The best shape of cluster for the Hubbard model on the zigzag ladder at n = 5/4

Spin-½ electrons move on an infinite one-dimensional lattice. The bonds are of two types:
  α (first neighbours): j–(j+1), with t = 1
  β (second neighbours): j–(j+2), with t = 0.5
Each site has four bonds.

  H = −Σ_bonds t T_ij + Σ_sites U d_i,

with T_ij = Σ_σ (c†_iσ c_jσ + h.c.), n_i = n_i↑ + n_i↓ and d_i = n_i↑ n_i↓. Here U = 2. There are n = 5/4 electrons per site, and e is the ground-state energy per site.

Which of these clusters of five sites gives the highest lower bound on e?
  (a) 0 1 3 5 7
  (b) 0 2 3 5 7
  (c) 0 1 3 5 6
  (d) 0 1 3 4 6
  (e) 0 1 2 4 6
  (f) 0 2 3 4 6
  (g) 0 1 2 4 5
  (h) 0 1 2 3 5
  (i) 0 1 2 3 4

Bounds are rounded outwards (lower ones down, upper ones up). Gaps come from the printed numbers.

Averaging a ground state over the lattice's symmetries keeps its energy and gives equivalent terms equal means. So if a cluster operator h has the same total coefficient, for each type of term, as one cell of H − μ Σ n_i, then e − 1.25μ = ⟨h⟩, which is at least the lowest level λ of h over all sectors of particle number and Sᶻ. Each bound has its own best μ, and a cluster's means refer to a mixture of the lowest states of h with the right density. A cell has one α bond and one β bond, so with the sites numbered as listed, equal weights are:
cluster | bonds | shape | weight of a bond (α, β) | of a site
(a) | α 12, β 23 34 45 | path | 1, 1/3 | 1/5
(b) | α 23, β 12 34 45 | path | 1, 1/3 | 1/5
(c) | α 12 45, β 23 34 | path | 1/2, 1/2 | 1/5
(d) | α 12 34, β 23 45 | path | 1/2, 1/2 | 1/5
(e) | α 12 23, β 13 34 45 | triangle, two dangling sites | 1/2, 1/3 | 1/5
(f) | α 23 34, β 12 24 45 | triangle, two dangling sites | 1/2, 1/3 | 1/5
(g) | α 12 23 45, β 13 34 | triangle, two dangling sites | 1/3, 1/2 | 1/5
(h) | α 12 23 34, β 13 24 45 | two triangles, one dangling site | 1/3, 1/3 | 1/5
(i) | α 12 23 34 45, β 13 24 35 | three triangles | 1/4, 1/3 | 1/5

Upper bounds come from trial states. Uncorrelated sites, filled at random so as to minimize just the on-site terms, have energy 0.5. A Hartree–Fock state in a quadrupled cell (local spins up to 0.27, a net spin of 0.15 per site, densities that differ by up to 0.19 on equivalent sites) gives e ≤ −0.2519. Matrix-product states of bond dimension 16, 40 and 100 give e ≤ −0.2938, −0.3061 and −0.3099. A gap is the distance from a lower bound to −0.3099, relative to the energy 0.5 + 0.3099 = 0.8099 gained over the uncorrelated sites.

Each bound is at its best μ. N lists the particle numbers in one optimal mixture, with uncertified probabilities.
cluster | equal weights | optimized weights | gap | N | seconds
(a) | −1.6715 | −1.2882 | 121% | 4 (0.01), 5 (0.03), 6 (0.68), 7 (0.26), 8 (0.02) | 0.2
(b) | −1.5621 | −1.2248 | 113% | 5 (0.037), 6 (0.676), 7 (0.286), others (0.001) | 0.3
(c) | −1.3310 | −1.2627 | 118% | 6 (0.75), 7 (0.25) | 0.1
(d) | −1.3010 | −1.1633 | 105% | 6 (0.75), 7 (0.25) | 0.2
(e) | −0.9590 | −0.5249 | 27% | 6 (0.748), 7 (0.251), others (0.001) | 0.3
(f) | −0.9683 | −0.5233 | 26% | 5 (0.086), 6 (0.577), 7 (0.337) | 0.2
(g) | −0.7972 | −0.5249 | 27% | 6 (0.75), 7 (0.25) | 0.3
(h) | −0.7076 | −0.4550 | 18% | 6 (0.75), 7 (0.25) | 0.3
(i) | −0.4505 | −0.4128 | 13% | 6 (0.75), 7 (0.25) | 0.1

Cluster (i) is best either way. Here a cluster with more bonds always gives the better optimized bound. Reweighting helps (f) most, by 0.4450.

The weights of (a), at μ = 3.11, round to
  h = −T_12 − 0.34 T_23 − 0.16 T_34 + 0.67 d_1 + 1.09 d_2 + 0.28 d_3 − 0.04 d_4 − 1.15 n_1 − 1.64 n_2 − 0.27 n_3 − 0.05 n_4.
With 0, 1, 2, … electrons the lowest levels are about 0.00, −2.46, −4.48, −4.89, −5.172, −5.176, −5.179, −5.179, −5.179, −4.81, −4.22. The proved minimum gives e ≥ −5.1792 + 3.11 × 1.25 = −1.2917. A separate certificate, not shown, has less rounded coefficients, and its own minimum over all particle numbers gives −1.2882.

The weights of (h), at μ = 2.44, round to
  h = −0.23 T_12 − 0.5 T_23 − 0.27 T_34 − 0.21 T_13 − 0.25 T_24 − 0.04 T_45 + 0.27 d_1 + 0.63 d_2 + 0.65 d_3 + 0.44 d_4 + 0.01 d_5 − 0.34 n_1 − 0.78 n_2 − 0.8 n_3 − 0.51 n_4 − 0.01 n_5.
The levels are about 0.00, −1.51, −2.83, −3.23, −3.479, −3.499, −3.508, −3.507, −3.44, −3.23, −2.88. The proved minimum gives e ≥ −3.5084 + 2.44 × 1.25 = −0.4584. A separate certificate with less rounded coefficients gives −0.4550.

For (i), at μ = 2.42, h is the sum over rows of the coefficient times the average of the operators.
operators | equal share | mean at equal shares (uncertified) | optimized coefficient, rounded
T_ij on α bonds, total −1:
  T_12, T_45 | 1/2 | 0.67 | −0.39
  T_23, T_34 | 1/2 | 0.66 | −0.61
T_ij on β bonds, total −0.5:
  T_13, T_35 | 2/3 | 0.88 | −0.34
  T_24 | 1/3 | 0.88 | −0.16
d_i, total 2:
  d_1, d_5 | 2/5 | 0.39 | 0.35
  d_2, d_4 | 2/5 | 0.33 | 0.84
  d_3 | 1/5 | 0.20 | 0.81
n_i, total −2.42:
  n_1, n_5 | 2/5 | 1.36 | −0.49
  n_2, n_4 | 2/5 | 1.26 | −0.97
  n_3 | 1/5 | 1.00 | −0.96
The levels are about 0.00, −1.35, −2.47, −2.90, −3.28, −3.38, −3.438, −3.436, −3.32, −3.09, −2.84. The proved minimum gives e ≥ −3.4385 + 2.42 × 1.25 = −0.4135. A separate certificate with less rounded coefficients gives −0.4128. Equal weights let ⟨n_1⟩ exceed ⟨n_3⟩ by 0.36, and the optimum brings both to about 1.25.

The gap 0.1029 of (i) splits among the terms of H by the difference of their uncertified means:
term | coefficient per site | mean in the bound | in the best trial state | part of the gap
T_ij on α bonds | −1 | 0.638 | 0.784 | −0.146
T_ij on β bonds | −0.5 | 0.811 | 0.325 | 0.243
d_i | 2 | 0.315 | 0.318 | 0.006

Two shapes can share H, each adding its own λ. Pairing (i) with (a), (b), (c), (d), (e), (f), (g) or (h) gains nothing at this precision.

Result: −0.4128 ≤ e ≤ −0.3099, a gap of 13%. The lower bound comes from the separate certificate for cluster (i). The best mean-field energy found, −0.2519, is too high by 0.0580 to 0.1609.

With U tripled, the optimized bounds become (a) 0.0378, (b) 0.0952, (c) 0.0694, (d) 0.1530, (e) 0.5946, (f) 0.5982, (g) 0.5948, (h) 0.6918 and (i) 0.7354, so the lead is unchanged.